Bounds on the lowest ²T₂ and ⁴T₁ levels of three electrons on charges 1/2, 3/2, 3/2, 3/2 and 3/2 (centred tetrahedron, R = 1.5 bohr)

Three electrons move in the continuum around fixed point charges: X(2), X(3), X(4) and X(5) form a regular tetrahedron, at a distance R from X(1) at its centre, where R = 1.5. In atomic units Ĥ = h₁ + h₂ + h₃ + 1/r₁₂ + 1/r₁₃ + 1/r₂₃, with h = −∇²/2 − (1/2)/r_X(1) − (3/2)/r_X(2) − (3/2)/r_X(3) − (3/2)/r_X(4) − (3/2)/r_X(5). Energies omit the Coulomb energy among the centres, 4·(3/4)/1.5 + 6·(9/4)/2.4495 ≈ 7.511. The point group is Td, with X(1) at (0, 0, 0) and X(2) at (0.87, 0.87, 0.87) and the others placed by symmetry. In each of the sectors ²T₂ (transforming like z) and ⁴T₁ (transforming like z(x² − y²)), the levels are E₀ ≤ E₁ ≤ …, with each multiplet counted once. Enclose E₀.

Bounds are rounded outwards (lower ones and ρ down, upper ones up). Percentage gaps come from the printed numbers.

The simplest bound unites the centres. With the hydrogen-like g_A = −∇²/2 − 6.5/r_A, h = (1/13)g_X(1) + (3/13)g_X(2) + (3/13)g_X(3) + (3/13)g_X(4) + (3/13)g_X(5), so dropping the repulsion and filling each g's shells gives at least −47.53125 for doublets (1s² 2s) and −31.6875 for quartets (1s 2s 2p). The states of h below −1.05 are counted by the eigenvalues above 1 of its Birman–Schwinger kernel. Expanding that in 1425 Sturmians, with a bound on the rest, shows that eigenvalue number 27 is at most 0.965, so there are only 26: 4×a₁ + 5×t₂ + 2×e + t₁. Gaussian orbitals |i⟩ approximate those, and 2×a₁ + t₂ + e more allow for correlation. Bounds on their residuals prove h ≥ Σ eᵢ|i⟩⟨i| − 1.05(1 − P), where P projects on all 33. These are the main ones used below, with their radius about the centre of charge, their mean inverse distance from each kind of centre (which shows where they sit) and their e:

orbital | √⟨r²⟩ | ⟨1/r_X(1)⟩ | ⟨1/r_X(2)⟩ | e
1a₁ | 1.34 | 1.03 | 0.70 | −3.843
1t₂ | 1.70 | 0.68 | 0.74 | −3.142
2a₁ | 2.11 | 0.92 | 0.56 | −2.172
2t₂ | 2.13 | 0.56 | 0.52 | −2.050
1e | 2.4 | 0.50 | 0.46 | −1.856
3t₂ | 3.2 | 0.42 | 0.38 | −1.549

Without repulsion a configuration has its bare energy, the sum of its e. Bazley's projection restores part of the repulsion: by Cauchy–Schwarz, 1/r₁₂ is at least the operator that is (Q r₁₂ Q)⁻¹ on a set Q of orbital pairs and 0 elsewhere. One use of it is to split Ĥ into pairs, as half the sum of hᵢ + hⱼ + 2/rᵢⱼ. Each term is then above −6.076 (³T₂) as a triplet and −6.488 (¹A₁) as a singlet. That gives (3/4)(−6.076 − 6.488) ≥ −9.423 for doublets, which have on average 3/2 pairs of each kind, and (3/2)(−6.076) ≥ −9.114 for quartets, whose three pairs are all triplets. With the three projected repulsions kept together, a state with an electron outside P is only known to lie above the other two electrons' bound plus that electron's −1.05. That is a ceiling on the bounds, at −7.047 − 1.05 = −8.097 for doublets and −6.521 − 1.05 = −7.571 for quartets. With all pairs in Q, the sectors with the lowest bounds are:

sector | lowest configuration | bare | configurations | E₀ ≥
²T₂ | (1a₁)² 1t₂ | −3.843 − 3.843 − 3.142 = −10.828 | 1601 | −9.204
²E | 1a₁ (1t₂)² | −3.843 − 3.142 − 3.142 = −10.127 | 1008 | −8.708
²T₁ | 1a₁ (1t₂)² | −3.843 − 3.142 − 3.142 = −10.127 | 1381 | −8.534
²A₁ | 1a₁ (1t₂)² | −3.843 − 3.142 − 3.142 = −10.127 | 613 | −8.409
²A₂ | (1t₂)² 2t₂ | −3.142 − 3.142 − 2.050 = −8.334 | 393 | ceiling
⁴T₁ | 1a₁ (1t₂)² | −3.843 − 3.142 − 3.142 = −10.127 | 678 | −8.785
⁴A₂ | (1t₂)³ | −3.142 − 3.142 − 3.142 = −9.426 | 213 | −8.155
⁴T₂ | 1a₁ 1t₂ 2a₁ | −3.843 − 3.142 − 2.172 = −9.157 | 701 | −7.839
⁴A₁ | 1a₁ 1t₂ 2t₂ | −3.843 − 3.142 − 2.050 = −9.035 | 234 | −7.783
⁴E | 1a₁ 1t₂ 2t₂ | −3.843 − 3.142 − 2.050 = −9.035 | 436 | −7.697

The next bare energies in ²T₂ are 1a₁ (1t₂)² at −10.127, (1a₁)² 2t₂ at −9.736 and (1t₂)³ at −9.426. The next bare energies in ⁴T₁ are 1a₁ 1t₂ 2t₂ at −9.035, 1a₁ 1t₂ 1e at −8.841 and 1a₁ 1t₂ 3t₂ at −8.534. With Q limited to pairs of the lowest orbitals (40 s in all), the ceiling and the first two levels' bounds are:

orbitals | ²T₂ ceiling | E₀ ≥ | E₁ ≥ | ⁴T₁ ceiling | E₀ ≥ | E₁ ≥
4 | −8.138 | −9.282 | −9.139 | −7.600 | −8.852 | −8.601
5 | −8.116 | −9.258 | −9.117 | −7.588 | −8.837 | −8.589
8 | −8.113 | −9.244 | −8.613 | −7.583 | −8.822 | −8.390
11 | −8.112 | −9.236 | −8.612 | −7.581 | −8.812 | −8.081
20 | −8.108 | −9.221 | −8.523 | −7.575 | −8.797 | −7.744
26 | −8.105 | −9.216 | −8.517 | −7.574 | −8.793 | −7.740
30 | −8.102 | −9.209 | −8.503 | −7.572 | −8.789 | −7.735
33 | −8.097 | −9.204 | −8.498 | −7.571 | −8.785 | −7.733

For a normalized ψ of K symmetrized correlated Gaussians, λ = ⟨Ĥ⟩ is an upper bound and r = (Ĥ − λ)ψ is the residual. If λ < ρ ≤ E₁, then (Ĥ − E₀)(Ĥ − ρ) ≥ 0, which gives Temple's E₀ ≥ λ − ‖r‖²/(ρ − λ). Even with half its kinetic energy, h is certified to stay above −5.2. So with T the electrons' kinetic energy and any s > 0, Ĥ + c ≥ (T + s)/2 for c = 15.6 + s/2. Dividing the product by Ĥ + c discounts the residual's short wavelengths, and gives the weighted bound E₀ ≥ λ − μ(ρ + c)/(ρ − λ) for a certified μ ≥ 2⟨r|(T + s)⁻¹|r⟩. Both norms are rounded up far enough to cover the rounding of λ.

²T₂ has ρ = −8.498, s = 2 and c = 16.6:

K | λ | ‖r‖² | μ | Temple's bound | weighted bound | seconds
1 | −8.883 | 4.44 | 0.437 | −20.5 | −18.080 | 0.3
2 | −9.023 | 3.61 | 0.204 | −15.90 | −12.172 | 0.7
4 | −9.092 | 2.81 | 0.113 | −13.83 | −10.634 | 1.6
8 | −9.128 | 1.81 | 0.0533 | −12.01 | −9.814 | 3.6
16 | −9.147 | 1.45 | 0.0240 | −11.39 | −9.447 | 11
32 | −9.1562 | 0.877 | 0.00786 | −10.49 | −9.2530 | 42
64 | −9.1588 | 0.511 | 0.00256 | −9.933 | −9.1902 | 140

In the last row ρ − λ = 0.6608, so the weighted bound subtracts 0.00256·8.102/0.6608 ≤ 0.0314.

⁴T₁ has ρ = −7.733, s = 2 and c = 16.6:

K | λ | ‖r‖² | μ | Temple's bound | weighted bound | seconds
1 | −8.489 | 5.03 | 0.428 | −15.15 | −13.509 | 0.3
2 | −8.643 | 3.99 | 0.171 | −13.03 | −10.310 | 0.6
4 | −8.715 | 2.94 | 0.0757 | −11.71 | −9.399 | 1.5
8 | −8.741 | 2.07 | 0.0323 | −10.80 | −9.026 | 3.8
16 | −8.7531 | 1.35 | 0.0109 | −10.08 | −8.8479 | 12
32 | −8.7571 | 0.762 | 0.00318 | −9.502 | −8.7847 | 41
64 | −8.75817 | 0.401 | 0.000743 | −9.150 | −8.76460 | 160

In the last row ρ − λ = 1.02517, so the weighted bound subtracts 0.000743·8.867/1.02517 ≤ 0.00643.

Here are the lower bounds together. In brackets is each one's gap to the best upper bound, relative to the ionization energy (the ion's ground energy, from a separate trial function, less this level's upper bound: −7.027 + 9.158 = 2.131 for ²T₂) and the mean electron repulsion (1.310 for ⁴T₁).

method | ²T₂ | ⁴T₁
united centres | −47.532 (1801%) | −31.688 (1750%)
bare | −10.828 (78%) | −10.127 (104%)
pairs | −9.423 (12%) | −9.114 (27%)
Bazley, 33 orbitals | −9.204 (2.1%) | −8.785 (2.0%)
Temple | −9.933 (36%) | −9.150 (30%)
weighted | −9.1902 (1.5%) | −8.76460 (0.49%)
E₀ ∈ | [−9.1902, −9.1588] | [−8.76460, −8.75817]

⁴T₁ − ²T₂ is in [0.39420, 0.43203], and the first row whose bound on ⁴T₁ proves that order is "pairs". Adding at least 7.511 for the centres puts ²T₂ above −1.680, at least 1.695 above separated centres with one 1s electron on a charge 3/2, one 1s electron on another charge 3/2 and one 1s electron on another charge 3/2 (−9/8 − 9/8 − 9/8 = −3.375). Adding at least 7.511 for the centres puts ⁴T₁ above −1.254, at least 2.121 above separated centres with one 1s electron on a charge 3/2, one 1s electron on another charge 3/2 and one 1s electron on another charge 3/2. The lowest doublet is ²T₂, as the same methods give ²E ≥ −8.708, ²T₁ ≥ −8.534, ²A₁ ≥ −8.409 and at least −8.097 in every other sector. The lowest quartet is ⁴T₁, as the same methods give ⁴A₂ ≥ −8.155, ⁴T₂ ≥ −7.839, ⁴A₁ ≥ −7.783 and at least −7.697 in every other sector. The last trial functions have these means, which are not bounds (Σ runs over the electrons or their pairs, and equivalent centres are averaged):

state | kinetic energy | r₁₂ | Σ1/rᵢⱼ | Σ1/r_X(1) | Σ1/r_X(2)
²T₂ | 3.192 | 2.33 | 1.512 | 2.455 | 2.106
⁴T₁ | 3.902 | 2.53 | 1.310 | 2.227 | 2.143